Temple and Schur bounds for Mn₄ as an open chain of 4

Sites 1, 4 are Mn⁴⁺ (s = 3/2); sites 2, 3 are Mn³⁺ (s = 2). H = Σ J Sᵢ·Sⱼ over 3 bonds (model values, cm⁻¹):
J = 60 on 1–2, 3–4
J = 6 on 2–3
Bound E(S), the lowest energy of total spin S, and find the ground state's spin.

Bounds are rounded outwards (lower ones down, upper ones up), and the terms of Schur's sum are rounded up. Errors and differences come from the printed numbers.

With S(…) summing spins, H is H₀ = 60 S₁·S₂ + 60 S₃·S₄ plus V = 6 S₂·S₃. If S(1,2) and S(3,4) have spins a and b, H₀ has Kambe's levels ε = 30 a(a+1) + 30 b(b+1) − 585. Also 6 S₂·S₃ ≥ −6×2×(2 + 1) = −36.

By Weyl, a sector's nth level is at least its nth ε − 36; ρ is this bound for n = 2. Its first Kambe state has ⟨H⟩ = η ≥ E, where each bond of V adds J × projection factors × the dot product of the groups it joins. V's squared elements w to other states follow from 6j symbols, and only nonzero ones are listed. Temple gives E ≥ η − Σw/(ρ − η) if η < ρ. The Schur complement gives E ≥ L if L < ρ and Σ w/(ε − 36 − L) ≤ η − L.

S = 0, 4 multiplets: (a, b) = (1/2, 1/2) at ε = −540, (3/2, 3/2) at −360, (5/2, 5/2) at −60, (7/2, 7/2) at 360.
  η = −540 + 6×2×2×(−3/4) = −558, and ρ = −396.
  To (3/2, 3/2) at −360: w = 6²×9/2 = 162
  Temple: E ≥ −558 − 162/162 ≥ −559.000.
  Schur: L = −558.994 works, as 162/162.994 ≤ 0.994 ≤ 0.994.

S = 1, 10 multiplets: (a, b) = (1/2, 1/2) at ε = −540, (1/2, 3/2) at −450, (3/2, 1/2) at −450, (3/2, 3/2) at −360, …
  η = −540 + 6×2×2×(1/4) = −534, and ρ = −486.
  To (1/2, 3/2) at −450: w = 6²×4 = 144
  To (3/2, 1/2) at −450: w = 6²×4 = 144
  To (3/2, 3/2) at −360: w = 6²×5/2 = 90
  Temple: E ≥ −534 − 378/48 ≥ −541.875.
  Schur: L = −539.963 works, as 144/53.963 + 144/53.963 + 90/143.963 ≤ 2.6685 + 2.6685 + 0.6252 = 5.9622 ≤ 5.963.

Diagonalization certifies −558.87921 ≤ E(0) ≤ −558.87920. Errors from that upper end, relative to η − E ≈ −558 + 558.8792 = 0.8792, with Schur and Ritz keeping the lowest Kambe states exactly:
  Weyl: ≥ −576 (1947%)
  Temple: ≥ −559.000 (14%)
  1 state: ≥ −558.994 (13%), ≤ −558 (100%)
  2 states: ≥ −558.87924 (<0.01%), ≤ −558.8781 (0.13%)

For other spins Weyl gives E(2) ≥ −486 from (1/2, 3/2), E(3) ≥ −396 from (3/2, 3/2), E(4) ≥ −246 from (3/2, 5/2), and no less for the rest. So S = 0 is lowest, by between −539.963 + 558.8792 = 18.9162 and −534 + 558.87921 = 24.87921 cm⁻¹.